Zero-point energy of ¹⁰⁷Ag²⁸Si from local energies

The ²Π state of ¹⁰⁷Ag²⁸Si, not rotating and with electron spin ignored, is modelled in cm⁻¹ on the whole line by

H = −1.285 d²/dx² + V, V = 15400y² − 600y³ + 1600y⁴, y = 1 − e⁻ˣ < 1.

Here x = 1.3(r − 2.387) for a bond length r in Å, and the reduced mass 22.174 u gives the kinetic coefficient K = 1.285. V was fitted to CCSD(T)/def2-TZVPP energies from 2.13 to 2.80 Å (rms error 0.8 cm⁻¹ about its unrounded minimum) and made to keep a single well outside that range; the rounded numbers define H.

Enclose the lowest eigenvalue E₀, and test the spectroscopic formulas for ¹⁰⁷Ag²⁸Si against it. All claims are about this model, not about experiment.

Bounds, including any figure marked "at least", are rounded outwards (lower ones down, upper ones up). Slacks and percentages come from the printed numbers.

Expanding, V = 15400(x² − 1.039x³ + 0.7457x⁴ + …). Perturbation theory then gives levels Y₀₀ + ωₑ(v + ½) − ωₑxₑ(v + ½)², with ωₑ = 2√(1.285·15400) = 281.346761, ωₑxₑ = 1.163495 and Dunham's constant Y₀₀ = 0.055896.

A Morse curve D(y − η)² has levels (2v + 1)√(KD)(1 − η) − K(v + ½)². With D = 15355.6 and η = 7.3×10⁻⁵, V minus that curve is about −8.183×10⁻⁵ + 2.242y + 44.4y² − 600y³ + 1600y⁴, which is at least −0.023 (lowest at y = −0.018). So

E₀ ≥ √(1.285·15355.6)·0.999927 − 1.285/4 − 0.023 ≥ 140.11.

For A = d/dx + W(y), H = K A†A + U with U = V − KW² + K(1 − y)dW/dy, so E₀ ≥ min U. A linear W repeats the Morse comparison. A term wy² in W would cancel the −600y³ at w ≈ −2.13, and keeps U bounded below for |w| < √(1600/1.285) = 35.3. Take

W = −0.5194 + 109.53y − 2.12y²,
U ≈ 140.3994 + 0.01255y − 13.3y² − 3.237y³ + 1594y⁴.

U has minima 140.3717 at y = −0.064 and 140.3716 at y = 0.065, so E₀ ≥ 140.371. That removes 80% of the Morse bound's slack. It is still 0.067 under the best upper bound below, 140.4378820. In an uncertified grid solution the discarded K⟨A†A⟩ accounts for 9.2×10⁻⁵ cm⁻¹, and the rest is the mean of U above the bound.

From above, take φ = exp(−109.07x − 109.6e⁻ˣ). Integrating by parts, 219.2⟨yⁿ⁺¹⟩ = (1.06 − n)⟨yⁿ⟩ + n⟨yⁿ⁻¹⟩, so ⟨y⟩ = 0.004836, ⟨y²⟩ = 0.0045633675, ⟨y³⟩ = 2.4553×10⁻⁵ and ⟨y⁴⟩ = 6.2238×10⁻⁵. The kinetic energy is 1.285·109.07/2, and

E₀ ≤ ⟨H⟩ ≈ 70.077475 + 70.275859 − 0.014732 + 0.099580, at most 140.43819.

The local energy Hφ/φ ≈ 140.475 + 8.45y − 35.63y² − 600y³ + 1600y⁴ has variance σ² = 0.28319. Also V ≥ 15380(y − 0.0002)² − 0.4, which puts E₁ above 418.3. Temple's inequality, E₀ ≥ ⟨H⟩ − σ²/(E₁ − ⟨H⟩), then lowers ⟨H⟩ by 0.28319/(418.3 − 140.43819) ≈ 0.001019, to E₀ ≥ 140.43716.

Now multiply φ by a polynomial F(y). Any positive ψ gives Barta's bound E₀ ≥ min Hψ/ψ, which is the factorization with W = −ψ′/ψ; a linear program chooses F for it. Temple's bound uses the F of lowest energy (Ritz's). Each slack is the distance below 140.4378820, relative to the anharmonic shift |E₀ − ωₑ/2| = 0.235.

degree ≤ | Barta | slack | Temple | slack | Ritz (upper) | time
0 | 136.55 | 1650% | 140.43716 | 0.31% | 140.43819 | 200 ms
2 | 140.02 | 178% | 140.43722 | 0.28% | 140.43817 | 300 ms
4 | 140.381 | 24% | 140.4378810 | 0.00043% | 140.4378822 | 500 ms
6 | 140.43737 | 0.22% | 140.4378819 | 4.3×10⁻⁵% | 140.4378820 | 700 ms
8 | 140.437841 | 0.017% | 140.4378819 | 4.3×10⁻⁵% | 140.4378820 | 1.2 s

Barta's certificate for degree ≤ 4 is F = 1 − 0.0105y + 0.026y² + 0.73y³ + 0.31y⁴. Its local energy dips to 140.3817 at y = −0.068 and 140.3837 at y = 0.066, while φ has an rms width of 0.067 in y. Sturm's theorem shows that neither F nor (H − 140.381)(Fφ)/φ has a root with y ≤ 1.

Barta's bound passes Temple's for φ alone at degree 6. For ¹⁰⁷Ag²⁸Si the best enclosure is 140.4378819 ≤ E₀ ≤ 140.4378820 cm⁻¹. Hence ωₑ/2 = 140.673 is too high by at least 0.23, ωₑ/2 − ωₑxₑ/4 = 140.3825 is too low by at least 0.055 and ωₑ/2 − ωₑxₑ/4 + Y₀₀ = 140.438403 is too high by at least 0.00052.

Gaps and ratios use the printed bounds unless stated. Intermediate decimals and uncertified values are each rounded from full precision. The final lower bound is the table's at degree 6, and the worked certificates are lower rungs.